The transverse-field Ising model on a polyhedron of 16 triangles and 4 quadrilaterals, at Γ = 1

With Pauli matrices on 14 sites, H = C − Γ Σ Xᵢ and C = Σ J ZᵢZⱼ over 32 bonds:
J = 1 on the path 1–2–…–14, 1–3, 1–4, 2–4, 2–7, 2–12, 3–6, 3–11, 4–6, 4–7, 5–7, 6–10, 8–10, 8–12, 8–14, 9–14, 10–14, 11–13, 11–14, 12–14
Bound the lowest energy E₀.

Bounds are rounded outwards (lower ones down, upper ones up), and the values g(b) are rounded down before they are summed. Errors come from the printed bounds.

C is least, −16, in 8 configurations, such as {2,4,6,8,9,11,13} down, which frustrates 1–3, 2–4, 4–6, 5–7, 8–9, 10–14, 11–13, 12–14. So −16 − 14×1 = −30 ≤ E₀ ≤ −16. Give each site half of its bonds' energy, of size at most ½Σ|J|. Xᵢ anticommutes with that, so E₀ ≥ −4×√(1² + 1.5²) − 8×√(1² + 2.5²) − 2×√(1² + 3²) ≥ −35.077. That ignores frustration. Sharing out only 0.25C, and bounding the rest by C's minimum, E₀ ≥ −0.75×16 − 4×√(1² + 0.375²) − 8×√(1² + 0.625²) − 2×√(1² + 0.75²) ≥ −28.206.

No off-diagonal element is positive, so E₀ ≥ min Hψ/ψ over configurations, for any ψ > 0 (Barta). Take ψ = r^(C/2) with r = 0.748. If flipping site i raises C by 2bᵢ, then Hψ/ψ = Σ g(bᵢ) with g(b) = −b/2 − 0.748ᵇ, which is at least −3.176 at b = 6, −2.735 at 5, −2.314 at 4, −1.919 at 3, −1.56 at 2, −1.248 at 1, −1 at 0, −0.837 at −1, −0.788 at −2, −0.89 at −3, −1.195 at −4, −1.771 at −5, −2.71 at −6. The worst configuration at 7 of the 23 values of C:
C | configurations | down spins of the worst | Hψ/ψ
−16 | 8 | {2,4,6,8,9,11,13} | 8g(3) + 2g(2) + 4g(1) ≥ −23.464
−14 | 32 | {2,4,6,8,9,11} | g(5) + 6g(3) + g(2) + 4g(1) + g(0) + g(−1) ≥ −22.638
−12 | 96 | {2,4,6,8,11} | 2g(5) + 4g(3) + g(2) + 4g(1) + 2g(−1) + g(−2) ≥ −22.16
−2 | 2608 | {2,4,6,8} | g(5) + 3g(3) + g(2) + 3g(1) + 3g(−1) + g(−3) + g(−4) + g(−5) ≥ −20.163
6 | 1008 | {2,5,8} | 2g(5) + g(3) + g(1) + 3g(−1) + g(−2) + 4g(−3) + g(−4) + g(−5) ≥ −18.462
14 | 144 | {2,4} | g(4) + g(3) + g(1) + 3g(−1) + 4g(−3) + 3g(−5) + g(−6) ≥ −19.575
32 | 2 | {} | 4g(−3) + 8g(−5) + 2g(−6) ≥ −23.148
The other 16 values of C give at least −21.334, so Barta's bound is E₀ ≥ −23.464.

The eigenvector certifies −20.49042 ≤ E₀ ≤ −20.49041. It has mean X ≈ 0.59, and weight ≈ 0.22 on the 8 minima of C. Optimized Barta and Rayleigh bounds, with sizes counted after symmetry, and errors from that upper end relative to the 4.49041 that it gains below −16:
  log ψ ∝ C (1 parameter): −23.443 (66%) and −19.770 (16%)
  a weight per bond (6 parameters, 0.1 s): −22.125 (36%) and −20.240 (5.6%)
  + ZᵢZⱼ at distance 2 (13 parameters, 0.2 s): −20.981 (11%) and −20.420 (1.6%)
  + all ZᵢZⱼ (19 parameters, 0.2 s): −20.899 (9.1%) and −20.435 (1.2%)
  + any function of each bᵢ (27 parameters, 0.7 s): −20.654 (3.6%) and −20.456 (0.77%)
Minimizing ⟨H⟩ subject only to ⟨O†O⟩ ≥ 0 needs no enumeration. It gives −21.032 (12%; 60 moments) with O spanned by 1 and single Paulis, −21.032 (12%; 170 moments, 0.1 s) with bond ZZ too and −20.539 (1.1%; 1360 moments, 5 s) with all bond strings.

The two simple lower bounds at other fields, each retuned, with wC shared out among the sites and the rest bounded by C's minimum:
Γ | w | anticommutation ≥ | r | Barta ≥ | E₀ ≤
0.25 | 0.05 | −19.07 | 0.58 | −17.14 | −16.27
3 | 0.75 | −52.62 | 0.8728 | −47.01 | −44.18
10 | 1 | −143.80 | 0.954 | −141.84 | −140.73